Certified correlations of a spin-(½, 3/2, ½, ½) Heisenberg strip with four sites and one heptagon per cell

Each cell n ∈ ℤ has spins aₙ, bₙ, cₙ and dₙ of lengths ½, 3/2, ½ and ½ (ħ = 1), and

H = Σₙ [aₙ·bₙ + bₙ·cₙ + aₙ·dₙ + dₙ·cₙ₊₁ + cₙ·aₙ₊₁].

Bound the mean of O = bₙ·cₙ, averaged over n, in every ground state, and then other correlations.

Bounds are rounded outwards (lower ones down, upper ones up). Widths come from the printed bounds.

The spectrum of O runs from −1.25 to 0.75. A matrix-product state of bond dimension χ = 48 has energy at most U = −2.9358 per cell. A ground state of H is a trial state for H + tΣₙO, so if that operator's energy is at least L(t), then t⟨O⟩ ≥ L(t) − U.

For t = −1, that operator is the sum of the translates of

K = a₂·b₂ + a₂·d₂ + d₁·c₂ + c₁·a₂.

The lowest sectors of K begin at −1.5 for total spin 0, −2 for 1, −2.5 for 2 and −1.5 for 3. So ⟨O⟩ ≤ (−2.5 + 2.9358)/(−1) ≤ −0.435.

Averaged over translations, any state's density matrix on the consecutive sites b₁, c₁, d₁, a₂, b₂, c₂, d₂, a₃, b₃ (written b₁…b₃) has equal marginals on its first and last five spins. Minimizing the energy over all such matrices, at round values of t picked with hindsight from the optimization below, gives:

t | L(t) | ⟨O⟩
−1 | −2.287 | ≤ −0.648
−0.5 | −2.482 | ≤ −0.907
−0.2 | −2.7563 | ≤ −0.897
0.5 | −3.536 | ≥ −1.201
1 | −4.131 | ≥ −1.196
2 | −5.349 | ≥ −1.207

With t optimized for each side, and shown rounded, the interval closes as follows. Each row rests on separate certificates, which are not printed. At infinite t, H drops out, which leaves a bound on O alone, such as an end of its spectrum. Widths are fractions of the operator's spectral range.

best cluster tried of each length, by L(0) | L(0) | best t (lower, upper) | ⟨O⟩ | width | time
c₁…d₂ | −3.074 | ∞, −0.447 | −1.25 to −0.655 | 30% | 0.09 s
c₁…a₃ | −3.020 | 2.1, −0.432 | −1.230 to −0.760 | 24% | 0.1 s
b₁…a₃ | −2.985 | 1.2, −0.393 | −1.209 to −0.878 | 17% | 0.4 s
b₁…b₃ | −2.968 | 0.80, −0.346 | −1.194 to −0.931 | 13% | 4 s

Without any U, b₁…b₃ allows −1.25 to 0.75; with U = −2.027 (χ = 1), −1.25 to 0.237; with U = −2.739 (χ = 2), −1.25 to −0.552; with U = −2.893 (χ = 4), −1.228 to −0.825; with U = −2.911 (χ = 8), −1.218 to −0.867.

The same method bounds other means. The last two columns, from the density matrix that gives L(0) and from the trial state, are uncertified.

operator | spectral range | proved on b₁…b₃ | width | at L(0) | trial state
aₙ·bₙ | 2 | −1.194 to −0.931 | 13% | −1.088 | −1.108
bₙ·cₙ | 2 | −1.194 to −0.931 | 13% | −1.088 | −1.107
aₙ·dₙ | 1 | −0.437 to −0.155 | 28% | −0.308 | −0.288
cₙ·aₙ₊₁ | 1 | −0.300 to −0.043 | 26% | −0.177 | −0.145
cₙ·dₙ | 1 | −0.188 to 0.041 | 23% | −0.076 | −0.085
aₙ·cₙ | 1 | 0.136 to 0.229 | 9.3% | 0.190 | 0.198
bₙ·dₙ | 2 | 0.118 to 0.656 | 27% | 0.470 | 0.472
dₙ·bₙ₊₁ | 2 | 0.118 to 0.656 | 27% | 0.470 | 0.471
bₙ·aₙ₊₁ | 2 | −0.119 to 0.580 | 35% | 0.292 | 0.221

These averages over n have consequences. The spins aₙ and bₙ are entangled for at least some n, as −0.931 < −0.75, the limit for separable states. The spins bₙ and cₙ are entangled for at least some n, as −0.931 < −0.75. The signs of ⟨cₙ·dₙ⟩ and ⟨bₙ·aₙ₊₁⟩ stay open.